Enclosing the natural occupation numbers of the heptatrienyl radical

The heptatrienyl radical, C₇H₉, is the planar all-trans zigzag CH₂–CH–CH–CH–CH–CH–CH₂, numbered 1 to 7 in that order. Its chain bonds lie in the yz plane at ±30° to +y, with the even atoms towards +z, and all its angles are 120°. Its bonds, and their symmetric copies, are C1–C2 = 1.36, C2–C3 = 1.43, C3–C4 = 1.40 and C–H = 1.09 Å. Ĥ is the Coulomb Hamiltonian of 7 π electrons (44 more are frozen) in 7 orbitals: π₁² π₂² π₃² π₄¹ of Hartree–Fock (ROHF) in cc-pVDZ, and the 3 virtual π combinations closest to the STO-3G space. Its rounded integrals define a finite-basis problem, not the continuum one. Energies are in mEh, with totals counted from E(ROHF) = −270.245 Eh. The spin-averaged Fock levels are π₁ −466 (25% on C4), π₂ −407 (25% each on C2 and C6), π₃ −324 (25% on C4), π₄ −96 (37% each on C3 and C5), π₅ 225 (26% on C4), π₆ 339 (25% each on C2 and C6) and π₇ 415 (24% on C4). Percentages are uncertified weights of orbitals on atoms and, below, of vectors in excitations i → a of the ROHF determinant (only the largest are listed).

ψ is the lowest of 392 ²A₂ states (in C₂v), and n₁ ≥ … ≥ n₇ are the eigenvalues of its spin-summed one-electron density matrix. Given sharp floors L under its energy and β under the next level, bound them from the energies E and occupations of trial states φ: configuration interaction truncated by excitation rank. Bounds are rounded outwards. Widths are taken from the printed bounds; other table entries, intermediate steps and diagnostics use unrounded values.

As an exception, sums of occupations come from their rounded bounds. The margin (±) from Weyl's inequality is rounded up.

The second ²A₂ level (41% π₂ → π₄), rounded down, is β = 79. A verified Cholesky factorization of Ĥ − β plus a rank-one term proves that only ψ lies below it (this step needs the whole matrix, and is not timed below). A converged Temple bound gives L ≈ −89.071. By Eckart, the angle between φ and ψ has sin²θ ≤ (E − L)/(β − L). Half of any orbital's occupation is a probability, sin²α, and no measurement separates two states by more than their angle, so α moves by at most θ. By min–max this holds for each n_k.

CISDT lies 2.6805 above L, so θ ≤ arcsin √(2.6805/168.071) ≈ 0.1267. Its n₅ = 0.1060 has α = 0.2324, so ψ's lies between 2 sin²(0.2324 − θ) and 2 sin²(0.2324 + θ), in [0.022, 0.247]. Its n₃ = 1.8962 has α = 1.3410, so ψ's lies between 2 sin²(1.3410 − θ) and 2 sin²(1.3410 + θ), in [1.756, 1.979]. Weyl's inequality with the trace distance gives only n₅ = 0.1060 ± 0.253, which does not even prove it positive. The last column divides by the uncertified true n₅ = 0.114.
φ | dimension | ms to find φ | E − L | θ ≤ | true θ (uncertified) | n₃ of φ | of ψ | n₅ of φ | of ψ | width/n₅
ROHF | 1 | <0.1 | 89.1 | 0.816 | 0.40 | 2 | [0.940, 2] | 0 | [0, 1.060] | 9.3
CIS | 13 | 0.1 | 62.9 | 0.659 | 0.29 | 1.9610 | [0.974, 2] | 0.0390 | [0, 1.026] | 9.0
CISD | 85 | 0.3 | 7.23 | 0.209 | 0.087 | 1.9122 | [1.667, 2] | 0.0902 | [0, 0.337] | 3.0
CISDT | 233 | 1 | 2.68 | 0.127 | 0.045 | 1.8962 | [1.756, 1.979] | 0.1060 | [0.022, 0.247] | 2.0
CISDTQ | 353 | 4 | 0.150 | 0.0299 | 0.0089 | 1.8891 | [1.860, 1.915] | 0.1134 | [0.087, 0.143] | 0.49
CISDTQ5 | 389 | 4 | 0.0243 | 0.0121 | 0.0032 | 1.8885 | [1.877, 1.900] | 0.1140 | [0.103, 0.126] | 0.20

With CISDTQ5's θ ≤ 0.0121:
occupation | φ's natural orbital | in φ | α | in ψ
n₁ | 99% π₁ | 1.9481 | 1.4089 | [1.940, 1.956]
n₂ | 100% π₂ | 1.9325 | 1.3860 | [1.923, 1.941]
n₃ | 99% π₃ | 1.8885 | 1.3324 | [1.877, 1.900]
n₄ | 100% π₄ | 1.0031 | 0.7870 | [0.979, 1.028]
n₅ | 100% π₅ | 0.1140 | 0.2411 | [0.103, 0.126]
n₆ | 100% π₆ | 0.0652 | 0.1815 | [0.056, 0.074]
n₇ | 100% π₇ | 0.0487 | 0.1567 | [0.041, 0.057]

The weak occupations, from n₅ on, add up to [0.200, 0.257], while 7 less the others gives [0.17, 0.29]. Between 0.02 and 1.98, a common rule for choosing active orbitals, lie n₁ to n₇, and provably no others. Lowering L by 0.1 would widen n₅ to [0.090, 0.141], by 1 to [0.052, 0.197] and by 10 to [0, 0.428].

Varying C1–C2, with new orbitals, CISDTQ5 gives:
C1–C2 | E − L | β − L | θ ≤ | n₃ of φ | of ψ | n₅ of φ | of ψ
1.20 Å | 0.0148 | 224 | 0.00814 | 1.9144 (π₃) | [1.907, 1.921] | 0.0874 (π₅) | [0.080, 0.095]
1.36 Å | 0.0243 | 168 | 0.0121 | 1.8885 (π₃) | [1.877, 1.900] | 0.1140 (π₅) | [0.103, 0.126]
1.50 Å | 0.0328 | 139 | 0.0154 | 1.8415 (π₃) | [1.824, 1.858] | 0.1604 (π₅) | [0.144, 0.178]
1.60 Å | 0.0387 | 129 | 0.0174 | 1.7958 (π₃) | [1.774, 1.817] | 0.2057 (π₅) | [0.185, 0.228]

So n₅ rises at each step from 1.20 Å to 1.60 Å.